Local energies of the spin-½ XYZ J₁–J₂ chain

Each site n ∈ ℤ has a spin Sₙ of length ½ (ħ = 1), and

H = Σₙ [−SˣₙSˣₙ₊₁ − 0.5 SʸₙSʸₙ₊₁ − 2 (SᶻₙSᶻₙ₊₁ + SˣₙSˣₙ₊₂) − SʸₙSʸₙ₊₂ − 4 SᶻₙSᶻₙ₊₂].

Bound the ground-state energy per site, e, by Barta's inequality with Jastrow functions.

Bounds are rounded outwards (lower ones down, upper ones and ⟨H⟩ up), but a fraction's decimal after ≈ is rounded to the nearest. Gaps come from the printed bounds.

No off-diagonal element in the z basis is positive. The ground state is then nonnegative, so for any ψ > 0, e is an average of the local energy Hψ/ψ per site over configurations, and at least its minimum.

For ψ = 1 the local energy is −1.875 on the repeated pattern ↑, −1.125 on ↑↓, −0.375 on ↑↑↓ and −0.75 on ↑↑↑↓, and a search of all patterns finds nothing lower than −1.875.

For ψ = Πₙ u^(2 SᶻₙSᶻₙ₊₁), lowering Sᶻₙ and lowering Sᶻₙ₊₁ multiplies ψ by u^(−2Sᶻₙ₋₁ − 2Sᶻₙ₊₂); lowering Sᶻₙ and raising Sᶻₙ₊₁, by u^(−2Sᶻₙ₋₁ + 2Sᶻₙ₊₂); lowering Sᶻₙ and lowering Sᶻₙ₊₂, by u^(−2Sᶻₙ₋₁ − 4Sᶻₙ₊₁ − 2Sᶻₙ₊₃); lowering Sᶻₙ and raising Sᶻₙ₊₂, by u^(−2Sᶻₙ₋₁ + 2Sᶻₙ₊₃) (with the values before the move).

pattern | local energy | at u = 5/4
↑ | −1.5 − 0.25u⁻⁴ − 0.125u⁻² | −1.6824
↑↓ | −0.5 − 0.375u² − 0.25u⁴ | −1.6963
↑↑↓ | 1/6 − (13/24)u² | −0.6797
↑↑↑↓ | −0.75 | −0.7500

Each piece of the local energy depends on at most five consecutive spins, so a configuration is a path through overlapping words, and the lowest is a cycle. The table shows a few, including the lowest from a search of them all, the pattern ↑↓, so e ≥ −1737/1024 ≈ −1.6963.

For ψ = Πₙ u^(2 SᶻₙSᶻₙ₊₁) v^(2 SᶻₙSᶻₙ₊₂), lowering Sᶻₙ and lowering Sᶻₙ₊₁ multiplies ψ by u^(−2Sᶻₙ₋₁ − 2Sᶻₙ₊₂) v^(−2Sᶻₙ₋₂ − 2Sᶻₙ₋₁ − 2Sᶻₙ₊₂ − 2Sᶻₙ₊₃); lowering Sᶻₙ and raising Sᶻₙ₊₁, by u^(−2Sᶻₙ₋₁ + 2Sᶻₙ₊₂) v^(−2Sᶻₙ₋₂ + 2Sᶻₙ₋₁ − 2Sᶻₙ₊₂ + 2Sᶻₙ₊₃); lowering Sᶻₙ and lowering Sᶻₙ₊₂, by u^(−2Sᶻₙ₋₁ − 4Sᶻₙ₊₁ − 2Sᶻₙ₊₃) v^(−2Sᶻₙ₋₂ − 2Sᶻₙ₊₄); lowering Sᶻₙ and raising Sᶻₙ₊₂, by u^(−2Sᶻₙ₋₁ + 2Sᶻₙ₊₃) v^(−2Sᶻₙ₋₂ + 2Sᶻₙ₊₄).

pattern | local energy | at u = 3/2, v = 4/3
↑ | −1.5 − 0.25u⁻⁴v⁻² − 0.125u⁻²v⁻⁴ | −1.5454
↑↓ | −0.5 − 0.375u²v⁻⁴ − 0.25u⁴v⁻² | −1.4789
↑↑↓ | 0.5 − (1/3)v² − (13/24)u² | −1.3113
↑↑↑↓ | −0.25 − 0.125v⁻² − 0.375v² | −0.9870

With words of seven spins, the search finds no cycle below the pattern ↑, so e ≥ −1.5454.

For ψ = Πₙ u^(2 SᶻₙSᶻₙ₊₁) v^(2 SᶻₙSᶻₙ₊₂) w^(2 SᶻₙSᶻₙ₊₃) t^(2 SᶻₙSᶻₙ₊₄):

pattern | local energy | at u = 4/3, v = 8/5, w = 10/9, t = 8/7
↑ | −1.5 − 0.25u⁻⁴v⁻²w⁻⁴t⁻⁴ − 0.125u⁻²v⁻⁴w⁻⁴t⁻⁴ | −1.51601
↑↓ | −0.5 − 0.375u²v⁻⁴w⁴t⁻⁴ − 0.25u⁴v⁻²w⁴t⁻⁴ | −0.8666
↑↑↓ | 0.5 − (1/12)v²w⁻⁴ − 0.25v²w⁻⁴t² − (1/24)u²w⁻⁴ − 0.5u²w⁻⁴t² | −0.9987
↑↑↑↓ | −0.125v⁻²t⁻⁴ − 0.0625w⁻²t⁻⁴ − 0.1875w²t⁻⁴ − 0.375v²t⁻⁴ | −0.7567
↑↑↑↑↓↓ | 0.125 − (1/48)(u⁻²w⁴ + u²v⁴w⁴t⁴) − 0.25(u⁻²w⁴t² + t²) − (1/12)u⁻²v² − 0.125u⁻²v²t² | −1.4856
↑↓↑↓↓↓↓ | −5/14 − (5/56)u⁻² − (1/28)(v⁻² + u⁴v²w⁴t⁴) − (9/28)v⁻²w²t² − (1/14)u²v⁻²w⁻²t⁻² − (3/28)u²v⁻² | −1.4803

With words of eleven spins, the search finds no cycle below the pattern ↑, so e ≥ −1.5161.

A matrix-product state of bond dimension 16 gives e ≤ −1.51092. Each row below optimizes one factor for every product of z components of its type and of even degree. The factors printed above were simplified, so a row of the same type can do better. A gap is the distance to −1.51092 as a fraction of |e| ≈ 1.51092.

products | factors | e ≥ | gap | some lowest patterns | ⟨H⟩ in ψ | time
pairs, distance ≤ 1 | 1 | −1.685 | 12% | ↑, ↑↓ | −0.821 | 0.01 s
pairs, distance ≤ 2 | 2 | −1.542 | 2.1% | ↑, ↑↓, ↑↑↓↑↑↓↓↑↓↓ | −1.139 | 0.01 s
pairs, distance ≤ 3 | 3 | −1.528 | 1.1% | ↑, ↑↓, ↑↑↓↓ | −1.262 | 0.02 s
pairs, distance ≤ 4 | 4 | −1.5149 | 0.26% | ↑, ↓, ↑↑↑↑↓↓ | −1.392 | 0.05 s
pairs, distance ≤ 5 | 5 | −1.5139 | 0.20% | ↑, ↓, ↑↑↑↑↑↓↓ | −1.410 | 0.1 s
pairs, distance ≤ 6 | 6 | −1.5129 | 0.13% | ↑, ↓, ↑↑↓↓ | not computed | 0.6 s
degree ≤ 4, distance ≤ 5 | 15 | −1.5125 | 0.10% | ↑, ↓, ↑↓ | −1.429 | 0.5 s
degree ≤ 4, distance ≤ 6 | 26 | −1.51168 | 0.050% | ↑, ↓, ↑↓ | not computed | 3 s

So local energies and that state give −1.51168 ≤ e ≤ −1.51092. The lower bound comes from the optimized factors of the row “degree ≤ 4, distance ≤ 6”, by a separate certificate that is not printed. For comparison, locally translation-invariant density matrices on seven spins give e ≥ −1.51151 (0.5 s), a gap of 0.00059, which is 1.3 times narrower than the 0.00076 of local energies. Altogether, with those density matrices, −1.51151 ≤ e ≤ −1.51092.